Model of an ion on its carrier and first blue sideband: lowest level of a sector

A doublet (σz = ±1, σ₊ = σ₋† = |↑⟩⟨↓|) couples to an untruncated oscillator a. In units of a's quantum,
H = a†a + 0.5σz + 0.25(σ₊ + σ₋) + (a†σ₊ + aσ₋).
Enclose the lowest energy E among the states that H connects to |0,↑⟩ (no quanta).

Bounds are rounded outwards (lower ones down, upper ones up). Gaps, misses and percentage errors come from the printed numbers.

aσ₋ annihilates |0,↑⟩, and σ₋ and a†σ₊ alternately generate |0,↑⟩, |0,↓⟩, |1,↑⟩, |1,↓⟩, |2,↑⟩, …. In this chain d(n) = ⟨n|H|n⟩ and β(n) = ⟨n−1|H|n⟩², counting sites from 0.
|j,↑⟩: d(2j) = j + 0.5, β(2j) = j.
|j,↓⟩: d(2j+1) = j − 0.5, β(2j+1) = 0.0625.
Thus d = 0.5, −0.5, 1.5, 0.5, 2.5, 1.5, 3.5, 2.5, … and β = 0, 0.0625, 1, 0.0625, 2, 0.0625, 3, 0.0625, ….

For any weight q > 0, a link can lower the energy by at most qψ(n)² + (β/q)ψ(n−1)², by a completed square. So H ≥ diag R, with R(n) = d(n) − q(n) − β(n+1)/q(n+1) and q(0) = 0. The weights q(2j) = j and q(2j+1) = 0.05 give
R(2j) = j + 0.5 − j − 1.25 = −0.75,
R(2j+1) = j − 0.5 − 0.05 − 1 = j − 1.55.
So R = −0.75, −1.55, −0.75, −0.55, −0.75, … and E ≥ R(1) = −1.55.

Now keep sites 0 to 5 exact. For the tail, q(2j) = 0.8j and q(2j+1) = 0.2 give
R(2j) = j + 0.5 − 0.8j − 0.3125 = 0.2j + 0.1875,
R(2j+1) = j − 0.5 − 0.2 − 1.25 = j − 1.95.
Beyond site 5, R(n) ≥ R(6) = 0.7875 ≥ x = −0.962, so there the pivots of H − x, eliminated inwards by p(n) = d(n) − x − β(n+1)/p(n+1), are at least q(n). From q(6) = 2.4, rounding down:
p(5): 2.462 − 3/2.4 → 1.212
p(4): 3.462 − 0.0625/1.212 → 3.41
p(3): 1.462 − 2/3.41 → 0.875
p(2): 2.462 − 0.0625/0.875 → 2.39
p(1): 0.462 − 1/2.39 → 0.043
p(0): 1.462 − 0.0625/0.043 → 0.008
All are positive, so E ≥ −0.962. The state ψ = (9, −50, 21, −6, 2) has Σψ² = 3062 and Σdψ² = 40.5 − 1250 + 661.5 + 18 + 10 = −520, and the links subtract 2(450√0.0625 + 1050√1 + 126√0.0625 + 12√2) ≥ 2421.9, so ⟨H⟩ ≤ (−520 − 2421.9)/3062 ≤ −0.96.

The coupling lowers the level by S = d(1) − E ≈ 0.461. Each row is a separate certificate, whose pivots keep more digits than the worked ones.
last site kept | lower (pivots) | upper (chain cut there) | gap/S | time
1 | −1.78 | −0.55 | 2.7 | 2 ms
2 | −1.000 | −0.951 | 0.11 | 4 ms
3 | −0.991 | −0.957 | 0.074 | 3 ms
4 | −0.96183 | −0.96112 | 0.0015 | 3 ms
6 | −0.9611921 | −0.9611900 | 4.6e-6 | 3 ms
7 | −0.961190239 | −0.961190178 | 1.3e-7 | 3 ms

The bound −1.55 misses by 128% of S, of which 25% is ⟨R⟩ − R(1) and 75% the dropped squares. Uncertified, ⟨a†a⟩ ≈ 0.159 and ⟨σz⟩ ≈ −0.661.

Second-order perturbation theory about site 1 gives −0.5 − 0.0625/1 − 1/2 ≈ −1.063, which is too low by 22% of S.

With the couplings scaled by λ, new round weights, and the miss and S taken from each row's upper bound:
λ | bound from the least R | E | its miss/S
0.25 | −0.5688 | [−0.5346, −0.5345] | 99%
0.5 | −0.763 | [−0.632, −0.631] | 101%
1.5 | −2.813 | [−1.405, −1.404] | 156%
2 | −4.55 | [−1.95, −1.94] | 181%
3 | −9.56 | [−3.40, −3.39] | 213%